Smearing bounds for an electron gas

Point charges Z fill space on a rigid background of charge density −3/(4πr_s³), with Coulomb forces, in Hartree units. We bound the ground-state energy per particle, ε, at r_s = 0.6, 6, 50 and 200.

Species | Fixed share | Z | Principal masses | Statistics
A | 1 | 1 | 1, 1, 2 | Fermi, six flavours

Bounds are rounded outwards (lower ones down, upper ones up) unless marked "about". Gaps come from the printed numbers.

Following Lieb and Narnhofer, smear each charge over a radius R, with a share Q(y) of it within yR. By Newton's theorem that lowers the repulsion, and with the self-energies Z²α/R added the electrostatic energy is positive. Here α = (1 + ∫₀¹Q²/y² dy)/2. The background costs ZβR²/(2r_s³) more, with β = ∫₀¹y² dQ. The best R = r_s∛(Zα/β) bounds the potential energy by −cZ^(5/3)/r_s, where c = (3/2)∛(α²β).

(a) The density ∝ (1 + 5y)(1 − y)/y has Q = (6/7)y² + (16/7)y³ − (15/7)y⁴, so Q²/y² = (36/49)y² + (192/49)y³ + (76/49)y⁴ − (480/49)y⁵ + (225/49)y⁶. Then 2α = 1 + 12/49 + 48/49 + 76/245 − 80/49 + 225/343 = 2672/1715, and β = 3/7 + 48/35 − 10/7 = 13/35. So ∛(α/β) = 1.280 and c ≤ 0.9129.

(b) The density ∝ (1 + y)(1 − y²)/y has Q = (30/23)y² + (20/23)y³ − (15/23)y⁴ − (12/23)y⁵, so Q²/y² = (900/529)y² + (1200/529)y³ − (500/529)y⁴ − (1320/529)y⁵ − (255/529)y⁶ + (360/529)y⁷ + (144/529)y⁸. Then 2α = 1 + 300/529 + 300/529 − 100/529 − 220/529 − 255/3703 + 45/529 + 16/529 = 5835/3703, and β = 15/23 + 12/23 − 10/23 − 60/161 = 59/161. So ∛(α/β) = 1.291 and c ≤ 0.9157.

(c) The density ∝ (1 + 5y)(1 − y²)/y² has Q = (12/23)y + (30/23)y² − (4/23)y³ − (15/23)y⁴, so Q²/y² = 144/529 + (720/529)y + (804/529)y² − (600/529)y³ − (884/529)y⁴ + (120/529)y⁵ + (225/529)y⁶. Then 2α = 1 + 144/529 + 360/529 + 268/529 − 150/529 − 884/2645 + 20/529 + 225/3703 = 35922/18515, and β = 4/23 + 15/23 − 12/115 − 10/23 = 33/115. So ∛(α/β) = 1.501 and c ≤ 0.9696.

The uniform ball has α = β = 3/5 and c = 9/10, the best of these. Ideal Fermi seas, with the masses' geometric mean, bound the kinetic energy by about 0.42162/r_s². From above, fermions take the best of a Fermi sea, a polarized one and a polarized determinant of Gaussians on a bcc lattice.

r_s | 0.6 | 6 | 50 | 200
ε ≥, (a) | −0.351 | −0.1405 | −0.01809 | −0.004554
ε ≥, (b) | −0.355 | −0.1410 | −0.01815 | −0.004568
ε ≥, (c) | −0.445 | −0.1499 | −0.01923 | −0.004838
ε ≥, uniform balls | −0.329 | −0.1383 | −0.01784 | −0.004490
ε ≤ | 0.648 (sea) | −0.0565 (polarized) | −0.01404 (crystal) | −0.003995 (crystal)
best gap/(0.9/r_s) | 65% | 55% | 21% | 11%